Which solvable potential comes closest to a Song–Lin-type potential for charmonium?

In the continuum in three dimensions, H = −0.625∇² + V(r), in GeV and GeV⁻¹, for two quarks of mass 1.6, with V(r) = −0.6/√r + 0.5√r. With n radial nodes, bound the levels (n = 1, ℓ = 2), (n = 2, ℓ = 1), (n = 0, ℓ = 6) and (n = 2, ℓ = 3) by pointwise comparison with solvable potentials. Errors, in brackets, are relative to the kinetic energy.

Bounds are rounded outwards (lower ones down, upper ones up). Errors and the gap come from the printed numbers.

Let U be V plus the centrifugal term. If U − W ≥ c everywhere, min–max puts each level above c plus W's level, and U − W ≤ c puts it below. Each c is proved in interval arithmetic, for rounded parameters. Only some of the forms tried are listed. On each side the last is the best, leaving aside any that barely improves on a simpler one. Errors are measured from the middle of the node count's interval.

For n = 1, ℓ = 2, U = −0.6/√r + 0.5√r + 3.75/r², and a validated node count gives 1.38348 < E < 1.38349, with a kinetic energy near 0.378.
- The Coulomb form, W = 0.625[s(s − 1)/r² − b/r], has the level 0.625[−b²/(2n + 2s)²]. With s = 3 and b = 5.98: W = 3.75/r² − 3.7375/r and U − W ≥ 1.5956, tightest at r ≈ 5.3. Adding 0.625[−(5.98/8)²] ≈ −0.3492 gives E ≥ 1.246 (36%).
- The Pöschl–Teller form, W = 0.625[α²s(s − 1)/sinh²(αr) − α²b(b + 1) sech²(αr)], has the level 0.625[−α²(b − s − 2n)²] if b > s + 2n. With α = 0.13, s = 2.57 and b = 10.2: W = 0.04261863125/sinh²(0.13r) − 1.20666 sech²(0.13r) and U − W ≥ 1.7081, tightest at r ≈ 2.7. Adding 0.625[−(0.13·5.63)²] ≈ −0.3348 gives E ≥ 1.373 (2.8%).
- From below, the search found no gain from moving s away from 3 in the Coulomb form.
- The oscillator form, W = 0.625[s(s − 1)/r² + b²r²], has the level 0.625[b(4n + 2s + 1)]. With s = 3 and b = 0.113: W = 3.75/r² + 0.007980625r² and U − W ≤ 0.7051, tightest at r ≈ 7.0. Adding 0.625[0.113·11] ≈ 0.7769 gives E ≤ 1.482 (26%).
- The trigonometric Rosen–Morse form, W = 0.625[s(s − 1)α²/sin²(αr) − bα cot(αr)], has the level 0.625[−b²/(2n + 2s)² + α²(n + s)²] inside a wall at π/α. With α = 0.16, s = 3.89 and b = 5.99: W = 0.1798736/sin²(0.16r) − 0.599 cot(0.16r) and U − W ≤ 1.24414, tightest at r ≈ 2.8 and 8.2. Adding 0.625[0.7824² − (5.99/9.78)²] ≈ 0.14814 gives E ≤ 1.3923 (2.3%).
- From above, the search found no gain from moving s away from 3 in the oscillator form.
The gap is 5.1%. This is how far the two best curves lie from U:
r | 1.9 | 3.1 | 7.2 | 9 | 11
probability inside r | 2% | 14% | 50% | 85% | 98%
Pöschl–Teller, below | 0.0360 | 0.0031 | 0.0033 | 0.0049 | 0.0366
trigonometric Rosen–Morse, above | 0.0496 | 0.0016 | 0.0026 | 0.0020 | 0.0369

For n = 2, ℓ = 1, U = −0.6/√r + 0.5√r + 1.25/r², and a validated node count gives 1.4740 < E < 1.4741, with a kinetic energy near 0.394.
- Coulomb, with s = 2 and b = 6.02: W = 1.25/r² − 3.7625/r and U − W ≥ 1.6003, tightest at r ≈ 5.3. Adding 0.625[−(6.02/8)²] ≈ −0.3539 gives E ≥ 1.246 (58%).
- Pöschl–Teller, with α = 0.14, s = 1.66 and b = 10.1: W = 0.0134211/sinh²(0.14r) − 1.3733475 sech²(0.14r) and U − W ≥ 1.6886, tightest at r ≈ 1.6 and 8.8. Adding 0.625[−(0.14·4.44)²] ≈ −0.2415 gives E ≥ 1.447 (6.9%).
- Oscillator, with s = 2 and b = 0.0994: W = 1.25/r² + 0.006175225r² and U − W ≤ 0.8071, tightest at r ≈ 8.2. Adding 0.625[0.0994·13] ≈ 0.8076 gives E ≤ 1.615 (36%).
- Trigonometric Rosen–Morse, with α = 0.17, s = 2.86 and b = 5.02: W = 0.096085275/sin²(0.17r) − 0.533375 cot(0.17r) and U − W ≤ 1.2411, tightest at r ≈ 1.9 and 9.2. Adding 0.625[0.8262² − (5.02/9.72)²] ≈ 0.25992 gives E ≤ 1.502 (7.1%).

For n = 0, ℓ = 6, U = −0.6/√r + 0.5√r + 26.25/r², and a validated node count gives 1.70788 < E < 1.70789, with a kinetic energy near 0.423.
- Coulomb, with s = 7 and b = 11.4: W = 26.25/r² − 7.125/r and U − W ≥ 2.0901, tightest at r ≈ 8.5. Adding 0.625[−(11.4/14)²] ≈ −0.4144 gives E ≥ 1.675 (7.8%).
- Pöschl–Teller, with α = 0.076, s = 6.22 and b = 18.7: W = 0.117210924/sinh²(0.076r) − 1.3298879 sech²(0.076r) and U − W ≥ 2.26903, tightest at r ≈ 11. Adding 0.625[−(0.076·12.48)²] ≈ −0.56226 gives E ≥ 1.7067 (0.28%).
- Oscillator, with s = 7 and b = 0.09: W = 26.25/r² + 0.0050625r² and U − W ≤ 0.8903, tightest at r ≈ 9.2. Adding 0.625[0.09·15] ≈ 0.8438 gives E ≤ 1.735 (6.4%).
- Trigonometric Rosen–Morse, with α = 0.095, s = 8.66 and b = 13.2: W = 0.37417424375/sin²(0.095r) − 0.78375 cot(0.095r) and U − W ≤ 1.64901, tightest at r ≈ 11. Adding 0.625[0.8227² − (13.2/17.32)²] ≈ 0.06000 gives E ≤ 1.7091 (0.29%).

For n = 2, ℓ = 3, U = −0.6/√r + 0.5√r + 7.5/r², and a validated node count gives 1.7267 < E < 1.7268, with a kinetic energy near 0.430.
- Coulomb, with s = 4 and b = 9.61: W = 7.5/r² − 6.00625/r and U − W ≥ 1.951, tightest at r ≈ 7.6. Adding 0.625[−(9.61/12)²] ≈ −0.4008 gives E ≥ 1.550 (41%).
- Pöschl–Teller, with α = 0.092, s = 3.45 and b = 15.9: W = 0.044713725/sinh²(0.092r) − 1.4214759 sech²(0.092r) and U − W ≥ 2.0931, tightest at r ≈ 3.4 and 12. Adding 0.625[−(0.092·8.45)²] ≈ −0.3777 gives E ≥ 1.715 (2.7%).
- Oscillator, with s = 4 and b = 0.0836: W = 7.5/r² + 0.0043681r² and U − W ≤ 0.9547, tightest at r ≈ 10. Adding 0.625[0.0836·17] ≈ 0.8883 gives E ≤ 1.843 (27%).
- Trigonometric Rosen–Morse, with α = 0.12, s = 5.21 and b = 8.67: W = 0.1974069/sin²(0.12r) − 0.65025 cot(0.12r) and U − W ≤ 1.4962, tightest at r ≈ 3.5 and 12. Adding 0.625[0.8652² − (8.67/14.42)²] ≈ 0.2419 gives E ≤ 1.739 (2.8%).

By these comparisons, the step from (n = 1, ℓ = 2) up to (n = 2, ℓ = 1) is between 0.054 and 0.129, which proves their order.